A Delsarte–Yudin test of an eigenspace embedding of the dual polar graph of Sp(6, 2) as a ground state of −r on S¹⁴

N = 135 classical particles lie on the unit sphere in ℝ¹⁵, and r is the chord between two. The energy E sums −r over all 9045 pairs, and E₀ is its minimum. The candidate is the vertices of the dual polar graph of Sp(6, 2), which is distance-regular with intersection array {14, 12, 8; 1, 3, 7}, projected on the eigenspace −7 of its adjacency matrix and normalized.

Bounds are rounded outwards (lower ones down, upper ones up). Unlike other decimals, differences from a bound (also as percentages) use its printed value.

A vertex has 14, 56, 64 others at graph distances 1, 2, 3. The eigenvalue equation for the inner products t_i at distance i reads 14t₁ = −7, 1 + t₁ + 12t₂ = −7t₁, 3t₁ + 3t₂ + 8t₃ = −7t₂, so they are −1/2, 1/4, −1/8. Their squares sum to 9 over all vertices, which confirms the dimension 135/9 = 15.

With t = x·y = 1 − r²/2, a pair has f(t) = −(2 − 2t)^(1/2). The zonal polynomials of S¹⁴ are P₁ = t, P₂ = (15t² − 1)/14, P₃ = (17t³ − 3t)/14, P₄ = (323t⁴ − 102t² + 3)/224, P₅ = (399t⁵ − 190t³ + 15t)/224, … Decimals are calculated from unrounded values, and then rounded.
t | partners n | f | P₂ | P₃ | P₄ | P₅
−1/2 | 14 | −1.732051 | 11/56 | −5/112 | −37/3584 | 121/7168
−1/8 | 64 | −1.5 | −7/128 | 25/1024 | 869/131072 | −7097/1048576
1/4 | 56 | −1.224745 | −1/224 | −31/896 | −541/57344 | 1199/229376
So E/N = ½ Σ n f = −94.4172. The candidate's structure factors S_k = 1 + Σ n P_k are S₁ = 0, S₂ = 0, S₃ = 0, S₄ = 1539/2048, S₅ = 17955/16384, so it's a 3-design. Any configuration's S_k are sums of squares, and for h = Σ c_k P_k,
2E/N = 135c₀ − h(1) + Σ n (f − h) + Σ_(k≥1) c_k S_k.
A bound needs h ≤ f and c₁, c₂, … ≥ 0.

Interpolating f at its own −1/2, −1/2, −1/8, −1/8, 1/4, 1/4 gives Newton coefficients −1.732051, 0.5773503, 0.1105384, 0.04560092, 0.03156024, 0.02611867, and h = −1.401754 + 0.7242047 P₁ + 0.1820006 P₂ + 0.08465391 P₃ + 0.04000023 P₄ + 0.01466311 P₅. It proves E₀/N ≥ −94.4403, and misses the candidate by (c₄S₄ + c₅S₅)/2 ≈ 0.0231.

In an ideal 3-design, the 134 partners would have Σt = −1, Σt² = 8, Σt³ = −1. Gauss quadrature puts them at the roots of 17t² + 2t − 1, that is at −0.3084, 0.1907, with weights 53.21, 80.79. Let h touch f nearby. The divided differences of f at −1/3, −1/3, 1/5, 1/5 are
order 0: −1.632993, −1.632993, −1.264911, −1.264911
order 1: 0.6123724, 0.6901539, 0.7905694
order 2: 0.1458403, 0.188279
order 3: 0.0795726
Newton's products expand as
t + 1/3 = 1/3 + P₁
(t + 1/3)² = 8/45 + (2/3) P₁ + (14/15) P₂
(t + 1/3)²(t − 1/5) = 2/225 + (118/765) P₁ + (98/225) P₂ + (14/17) P₃
So h = −1.402235 + 0.7218733 P₁ + 0.1707759 P₂ + 0.06553038 P₃. The slack f − h = (t + 1/3)²(t − 1/5)² f⁽⁴⁾(ξ)/24 is nonnegative, like every derivative of f. Hence E₀/N ≥ (135c₀ − h(1))/2 ≈ (135 × (−1.402235) − (−0.444055))/2, and
−94.4289 ≤ E₀/N ≤ −94.4172.

These bounds differ by 0.0117, which is 2.3% of the 0.506 saved over random positions. Of the slack, 30.2% comes from t = −1/2, 57.5% from t = −1/8 and 12.3% from t = 1/4. The candidate is not a ground state: numerical descent reaches a verified E/N ≤ −94.4227, which is below the candidate's E/N by 0.00550, or 47% of the gap. So −94.4289 ≤ E₀/N ≤ −94.4227.

Lower degrees give −95.11 (degree 1, contacts at −0.007) and −94.62 (degree 2, contacts at −1, 0.053).